Uncertainty principles compared for a quadratic potential with a 1/r³ core on the half-line

(a) A particle on the half-line x > 0, with ψ(0) = 0, has H = −d²/dx² + V with V = x² + 1/(4x³) (ħ²/2m = 1). E₀ is its lowest energy. Find which inequalities for the kinetic energy T bound E₀, and how well.
(b) As in (a), with V = x² + 1/(2x³).

Bounds are rounded outwards (lower ones down, upper ones up). Gaps and percentages come from the rounded numbers as printed.

(a) Writing ψ = xf(x) makes f a radial function in 3 dimensions, with ∇²f = f″ + 2f′/x and weight x².

The radial field x^q has divergence (q + 2)x^(q − 1), so Cauchy–Schwarz gives 4T⟨x^(2q)⟩ ≥ (q + 2)²⟨x^(q − 1)⟩². The power means ⟨x^k⟩^(1/k) grow with k.

Hardy, q = −1. T ≥ (1/4)⟨1/x²⟩, so H ≥ U = x² + 1/(4x²) + 1/(4x³), and
  x³(U − 29/20) = x⁵ − 29x³/20 + x/4 + 1/4 = (x − 9/10)²(x³ + 9x²/5 + 49x/50 + 153/500) + 7x/1000 + 107/50000 ≥ 0
gives E₀ ≥ 29/20 = 1.45.

Coulomb, q = 0. With s = 1/⟨1/x⟩, T ≥ 1/s², while ⟨x²⟩ ≥ s² and ⟨1/x³⟩ ≥ 1/s³. So ⟨H⟩ ≥ F = s² + 1/s² + 1/(4s³), and
  s³(F − 35/16) = s⁵ − 35s³/16 + s + 1/4 = s(s − 13/12)²(s² + 13s/6 + 4/3) + (299/864)(s − 244/299)² + 631/32292 ≥ 0
gives E₀ ≥ 35/16 > 2.18.

Heisenberg, q = 1. With s = √⟨x²⟩, T ≥ 9/(4s²), while ⟨x²⟩ = s² and ⟨1/x³⟩ ≥ 1/s³. So ⟨H⟩ ≥ F = s² + 9/(4s²) + 1/(4s³), and
  s³(F − 31/10) = s⁵ − 31s³/10 + 9s/4 + 1/4 = s(s − 5/4)²(s² + 5s/2 + 127/80) + (1/16)(s − 2)² + 5s/256 ≥ 0
gives E₀ ≥ 31/10 = 3.1.

Upper bound. The mean energy of any trial state is at least E₀. Take f = φ = x^(8/5) e^(−12x/5), so that f′/φ = 8/(5x) − 12/5. Averaging over the normalized φ², ⟨xⁿ⁺¹⟩/⟨xⁿ⟩ = (5n + 31)/24, so ⟨1/x³⟩ = 144/91, ⟨1/x²⟩ = 96/91, ⟨1/x⟩ = 12/13 and ⟨x²⟩ = 31/16. Then
  kinetic = ⟨144/25 − 192/(25x) + 64/(25x²)⟩ = 144/25 − 2304/325 + 6144/2275 = 48/35
  potential = ⟨x² + 1/(4x³)⟩ = 31/16 + 36/91 = 3397/1456
and E₀ ≤ 48/35 + 3397/1456 = 26969/7280 < 3.71.

So 3.10 ≤ E₀ ≤ 3.71, a gap of 24% of the zero-point energy (2.52). Numerically (uncertified) E₀ ≈ 3.644. On the same scale the lower bounds 1.45, 2.18 and 3.10 miss it by 87%, 58% and 22%, and the upper by 2.6%.

(b) Hardy, q = −1. T ≥ (1/4)⟨1/x²⟩, so H ≥ U = x² + 1/(4x²) + 1/(2x³), and
  x³(U − 7/4) = x⁵ − 7x³/4 + x/4 + 1/2 = (x − 1)²(x³ + 2x² + 5x/4 + 1/2) ≥ 0
gives E₀ ≥ 7/4 = 1.75.

Coulomb, q = 0. With s = 1/⟨1/x⟩, T ≥ 1/s², while ⟨x²⟩ ≥ s² and ⟨1/x³⟩ ≥ 1/s³. So ⟨H⟩ ≥ F = s² + 1/s² + 1/(2s³), and
  s³(F − 19/8) = s⁵ − 19s³/8 + s + 1/2 = s(s − 9/8)²(s² + 9s/4 + 91/64) + (45/128)(s − 655/576)² + 214171/4718592 ≥ 0
gives E₀ ≥ 19/8 = 2.375.

Heisenberg, q = 1. With s = √⟨x²⟩, T ≥ 9/(4s²), while ⟨x²⟩ = s² and ⟨1/x³⟩ ≥ 1/s³. So ⟨H⟩ ≥ F = s² + 9/(4s²) + 1/(2s³), and
  s³(F − 81/25) = s⁵ − 81s³/25 + 9s/4 + 1/2 = s(s − 13/10)²(s² + 13s/5 + 183/100) + (91/250)(s − 7/6)² + 199s/30000 + 41/9000 ≥ 0
gives E₀ ≥ 81/25 = 3.24.

Upper bound. Take f = φ = x² e^(−5x/2), so that f′/φ = 2/x − 5/2. Averaging over the normalized φ², ⟨xⁿ⁺¹⟩/⟨xⁿ⟩ = (n + 7)/5, so ⟨1/x³⟩ = 25/24, ⟨1/x²⟩ = 5/6, ⟨1/x⟩ = 5/6 and ⟨x²⟩ = 56/25. Then
  kinetic = ⟨25/4 − 10/x + 4/x²⟩ = 25/4 − 25/3 + 10/3 = 5/4
  potential = ⟨x² + 1/(2x³)⟩ = 56/25 + 25/48 = 3313/1200
and E₀ ≤ 5/4 + 3313/1200 = 4813/1200 < 4.011.

So 3.240 ≤ E₀ ≤ 4.011, a gap of 31% of the zero-point energy (2.47). Numerically (uncertified) E₀ ≈ 3.9543. On the same scale the lower bounds 1.750, 2.375 and 3.240 miss it by 89%, 64% and 29%, and the upper by 2.3%.